Is the CCSD density matrix that of any state? CNCHS with C1–N at 2 Å, (8e, 8o)

The model geometry is planar Cs, with these bond lengths in Å: C1–S 1.61; C1–N 1.36; C2–N 1.18; C1–H 1.10. Angles: C1–N–C2 180°, S–C1–N 125°, H–C1–N 112°. From there C1–N is set to 2 Å, the pieces moving rigidly. H is the Coulomb Hamiltonian of 8 electrons in the 8 natural orbitals of a ¹A′ CASSCF/cc-pVDZ solution, with 14 inner orbitals (12 a′, 2 a″) kept full. This finite model is defined by its integrals in double precision, and its lower bounds say nothing about the continuum.

Orbitals (Cs labels; main atomic weights; outer means beyond the valence shells):
1 (a′): on C2; C2 2s 54%, C2 2p 40%
2 (a″): π(C2–N); N 2p 66%, C2 2p 33%
3 (a′): in-plane π(C2–N); N 2p 65%, C2 2p 34%
4 (a′): σ(C1–N); N 2p 42%, N 2s 26%, C1 2p 22%
5 (a′): σ*(C1–N); C1 2p 42%, N 2p 18%, C1 2s 11%
6 (a″): π*(C2–N); C2 2p 66%, N 2p 33%
7 (a′): in-plane π*(C2–N); C2 2p 63%, N 2p 34%
8 (a″): outer N p

The determinant Φ with occupations |22220000⟩ lies at −528.1244 hartree. E is H's lowest singlet eigenvalue, in millihartree (mEh) from there, and −E will be called the correlation energy. Which positivity conditions do the CCSD moments break, and does that take the CCSD energy below E?

Energy bounds are rounded outwards (lower ones down, upper ones up), and the Hartree–Fock, MP2, CCSD and CCSD(T) energies towards E. The bounds' gaps, and the percentages that follow, come from the printed numbers.

⟨H⟩ is linear in the one- and two-electron density matrices (the moments), so its minimum under conditions that every state obeys is a lower bound, here certified in interval arithmetic. The minimizing moments are called the optimum. With annihilators a, occupations n = a†a and their total N, ⟨B†B⟩ ≥ 0 for any linear combination B of monomials aa (D), a†a† (Q) or a†a (G). For aaa (T1) or a†aa (T2), the three-electron terms cancel in ⟨B†B + BB†⟩ ≥ 0. The moments are spin-invariant, and obey the sum rules ⟨X(N − 8)⟩ = ⟨XS_z⟩ = 0 for X = 1 or a†a.

Full CI (900 ¹A′ functions) gives a state Ψ with the leading weights |22220000⟩ 0.896, |22202000⟩ 0.023, |21120110⟩ 0.017, |22020020⟩ 0.013, |20220200⟩ 0.011, |02220200⟩ 0.0062. Ψ proves E ≤ −139.855 and is numerically exact, so a lower bound's gap to that is its own slack. MP2, CCSD (iterated from the CISD amplitudes) and CCSD(T) are floating-point values for the same H, on the restricted Hartree–Fock solution that Φ relaxes to. Its HOMO–LUMO gap is 0.61 hartree. In mEh from Φ, it lies at −2.847, MP2 at −115.570, CCSD at −136.141 and CCSD(T) at −138.478.

The CCSD moments are symmetrized matrix elements between its left (Λ) and right states. They obey the sum rules and give its energy, but since the two states differ, squares need not be positive. Like the optima, they are uncertified. In this selection, n with no arrow counts both spins, and S is an orbital's spin.
rounded mean of | Ψ | CCSD | DQG+T1+T2 | DQG
n₁ | 1.966 | 1.970 | 1.964 | 1.942
n₂ | 1.942 | 1.948 | 1.940 | 1.929
n₃ | 1.942 | 1.946 | 1.940 | 1.927
n₄ | 1.933 | 1.936 | 1.932 | 1.923
n₅ | 0.075 | 0.071 | 0.077 | 0.098
n₆ | 0.071 | 0.064 | 0.073 | 0.090
n₇ | 0.065 | 0.059 | 0.067 | 0.079
n₈ | 0.007 | 0.006 | 0.007 | 0.012
a†₅↑a†₅↓a₄↓a₄↑ | −0.153 | −0.152 | −0.154 | −0.159
a†₇↑a†₇↓a₃↓a₃↑ | −0.117 | −0.117 | −0.118 | −0.121
a†₆↑a†₆↓a₂↓a₂↑ | −0.108 | −0.104 | −0.109 | −0.112
S₂·S₆ | −0.016 | −0.014 | −0.016 | −0.017
S₃·S₇ | −0.016 | −0.014 | −0.015 | −0.016

An eigenvalue is the least value of a condition's mean square over B with coefficients of norm 1. For the CCSD moments:
condition | eigenvalue | its operator B
D | −0.00017 | 0.84 a₇↓a₇↑ − 0.51 a₆↓a₆↑ + …
Q | −0.00028 | 0.86 a†₃↑a†₃↓ − 0.47 a†₄↑a†₄↓ + 0.10 a†₂↑a†₂↓ + 0.10 a†₇↑a†₇↓ + …
G | −0.00025 | 0.76 a†₃↑a₇↓ − 0.56 a†₄↑a₅↓ − 0.28 a†₂↑a₆↓ + …
T1 | −0.00008 | 0.90 a₈↑a₂↓a₂↑ − 0.39 a₆↑a₂↓a₂↑ − 0.12 a₈↑a₄↓a₄↑ + …
T2 | −0.00011 | 0.54 a†₆↑a₈↑a₂↑ − 0.54 a†₆↓a₈↓a₂↑ − 0.54 a†₆↓a₈↑a₂↓ + 0.11 a†₅↑a₈↑a₄↑ − 0.11 a†₅↓a₈↓a₄↑ + …

CCSD violates D, for example on orbitals 2 [π(C2–N)], 3 [in-plane π(C2–N)], 6 [π*(C2–N)] and 7 [in-plane π*(C2–N)]. Take B₁ = a₃↑a₂↑ and B₂ = a₇↑a₆↑.
rounded mean of | Ψ | CCSD
B₁†B₁ = n₂↑n₃↑ | 0.94600 | 0.94938
B₂†B₂ = n₆↑n₇↑ | 0.00451 | 0.00242
B₁†B₂ = a†₂↑a†₃↑a₇↑a₆↑ | 0.05248 | 0.04851
In the last column the cross term's size exceeds the Cauchy–Schwarz limit √(0.94938×0.00242) = 0.04793. For B = B₁ − 18B₂, ⟨B†B⟩ = 0.94938 + 324×0.00242 − 36×0.04851 = −0.01290, against 0.51796 in Ψ.

CCSD violates Q, for example on orbitals 2 [π(C2–N)], 3 [in-plane π(C2–N)] and 7 [in-plane π*(C2–N)]. Take B₁ = a†₇↑a†₇↓, B₂ = a†₃↑a†₃↓ and B₃ = a†₂↑a†₂↓.
rounded mean of | Ψ | CCSD
B₁†B₁ = (1−n₇↑)(1−n₇↓) = 1 − n₇↑ − n₇↓ + n₇↑n₇↓ | 0.95385 | 0.95754
B₂†B₂ = (1−n₃↑)(1−n₃↓) = 1 − n₃↑ − n₃↓ + n₃↑n₃↓ | 0.01528 | 0.01423
B₃†B₃ = (1−n₂↑)(1−n₂↓) = 1 − n₂↑ − n₂↓ + n₂↑n₂↓ | 0.01423 | 0.01222
B₁†B₂ = a₇↓a₇↑a†₃↑a†₃↓ = a†₃↑a†₃↓a₇↓a₇↑ | −0.11700 | −0.11656
B₁†B₃ = a₇↓a₇↑a†₂↑a†₂↓ = a†₂↑a†₂↓a₇↓a₇↑ | −0.01326 | −0.01394
B₂†B₃ = a₃↓a₃↑a†₂↑a†₂↓ = a†₂↑a†₂↓a₃↓a₃↑ | 0.00307 | 0.00324
For B = B₁ + 8B₂ − B₃, the last column gives ⟨B†B⟩ = 0.95754 + 64×0.01423 + 0.01222 − 16×0.11656 + 2×0.01394 − 16×0.00324 = −0.00844, against 0.05140 in Ψ.

CCSD violates G, for example on orbitals 2 [π(C2–N)], 3 [in-plane π(C2–N)], 6 [π*(C2–N)] and 7 [in-plane π*(C2–N)]. Take B₁ = a†₇↑a₂↓, B₂ = a†₆↑a₃↓ and B₃ = a†₃↑a₆↓.
rounded mean of | Ψ | CCSD
B₁†B₁ = n₂↓(1−n₇↑) = n₂↓ − n₂↓n₇↑ | 0.94631 | 0.95015
B₂†B₂ = n₃↓(1−n₆↑) = n₃↓ − n₃↓n₆↑ | 0.94270 | 0.94651
B₃†B₃ = (1−n₃↑)n₆↓ = n₆↓ − n₃↑n₆↓ | 0.00755 | 0.00565
B₁†B₂ = a†₂↓a₇↑a†₆↑a₃↓ = −a†₂↓a†₆↑a₇↑a₃↓ | −0.00182 | −0.00200
B₁†B₃ = a†₂↓a₇↑a†₃↑a₆↓ = −a†₂↓a†₃↑a₇↑a₆↓ | −0.07639 | −0.07301
B₂†B₃ = a†₃↓a₆↑a†₃↑a₆↓ = −a†₃↑a†₃↓a₆↓a₆↑ | 0.01231 | 0.01263
For B = 4B₁ − B₂ + 51B₃, the last column gives ⟨B†B⟩ = 16×0.95015 + 0.94651 + 2601×0.00565 + 8×0.00200 − 408×0.07301 − 102×0.01263 = −0.21578, against 3.31303 in Ψ.

CCSD violates T1, for example on orbitals 1 [on C2], 2 [π(C2–N)], 5 [σ*(C1–N)], 6 [π*(C2–N)] and 8 [outer N p]. Take B₁ = a₈↑a₆↑a₅↑, B₂ = a₈↑a₅↑a₂↑, B₃ = a₆↑a₂↑a₁↑ and B₄ = a₈↑a₂↑a₁↑ (braces are anticommutators).
rounded mean of | Ψ | CCSD
{B₁†, B₁} = n₅↑n₆↑n₈↑ + (1−n₅↑)(1−n₆↑)(1−n₈↑) = 1 − n₅↑ − n₆↑ − n₈↑ + n₅↑n₆↑ + n₅↑n₈↑ + n₆↑n₈↑ | 0.925981 | 0.930157
{B₂†, B₂} = n₂↑n₅↑n₈↑ + (1−n₂↑)(1−n₅↑)(1−n₈↑) | 0.024309 | 0.022678
{B₃†, B₃} = n₁↑n₂↑n₆↑ + (1−n₁↑)(1−n₂↑)(1−n₆↑) | 0.002035 | 0.002091
{B₄†, B₄} = n₁↑n₂↑n₈↑ + (1−n₁↑)(1−n₂↑)(1−n₈↑) | 0.000904 | 0.000547
{B₁†, B₂} = −[n₅↑n₈↑ − (1−n₅↑)(1−n₈↑)]a†₆↑a₂↑ = (1 − n₅↑ − n₈↑)a†₆↑a₂↑ | 0.000038 | 0.000772
{B₁†, B₃} = −[n₆↑ + (1−n₆↑)]a†₅↑a†₈↑a₂↑a₁↑ = −a†₅↑a†₈↑a₂↑a₁↑ | −0.006712 | −0.006748
{B₁†, B₄} = [n₈↑ + (1−n₈↑)]a†₅↑a†₆↑a₂↑a₁↑ = a†₅↑a†₆↑a₂↑a₁↑ | 0.021065 | 0.020277
{B₂†, B₃} = −[n₂↑ + (1−n₂↑)]a†₅↑a†₈↑a₆↑a₁↑ = −a†₅↑a†₈↑a₆↑a₁↑ | −0.000328 | −0.000131
{B₂†, B₄} = −[n₂↑n₈↑ − (1−n₂↑)(1−n₈↑)]a†₅↑a₁↑ = (1 − n₂↑ − n₈↑)a†₅↑a₁↑ | −0.000365 | −0.000413
{B₃†, B₄} = [n₁↑n₂↑ − (1−n₁↑)(1−n₂↑)]a†₆↑a₈↑ = −(1 − n₁↑ − n₂↑)a†₆↑a₈↑ | −0.000603 | −0.000604
For B = B₁ − B₂ − 10B₃ − 46B₄, the last column gives ⟨B†B + BB†⟩ = 0.930157 + 0.022678 + 100×0.002091 + 2116×0.000547 − 2×0.000772 + 20×0.006748 − 92×0.020277 − 20×0.000131 − 92×0.000413 − 920×0.000604 = −0.008977, against 0.667938 in Ψ.

The lower bounds L are:
conditions | L | gap over −E | seconds
DQ | −972.514 | 595% | 0.2
DQG | −161.770 | 16% | 0.4
DQG+T1 | −148.856 | 6.4% | 0.8
DQG+T1+T2 | −141.013 | 0.83% | 6.9
Each comes with an identity ⟨H⟩ − L = a sum of squares, which holds for any moments that obey the sum rules. Split by condition, the certificates found give, in mEh:
certificate | moments | D | Q | G | T1 | T2 | rounding | ⟨H⟩ − L
DQ | Ψ | 248.038 | 584.620 | – | – | – | 0.001 | 832.659
DQ | CCSD | 247.843 | 588.530 | – | – | – | 0.000 | 836.373
DQG | Ψ | 2.264 | 5.336 | 14.313 | – | – | 0.002 | 21.915
DQG | CCSD | 2.223 | 5.472 | 17.935 | – | – | −0.001 | 25.629
DQG+T1 | Ψ | 0.692 | 0.201 | 3.990 | 4.116 | – | 0.002 | 9.001
DQG+T1 | CCSD | 0.788 | 0.157 | 7.903 | 3.866 | – | 0.001 | 12.715
DQG+T1+T2 | Ψ | 0.013 | 0.056 | 0.375 | 0.040 | 0.673 | 0.001 | 1.158
DQG+T1+T2 | CCSD | 0.023 | 0.066 | 1.618 | 0.072 | 3.093 | 0.000 | 4.872

CCSD is at least 3.714 mEh above E (about 2.7% of −E), although no state has its moments. CCSD(T) is at least 1.377 mEh above E (about 0.98% of −E). MP2 is at least 24.285 mEh above E (about 17% of −E).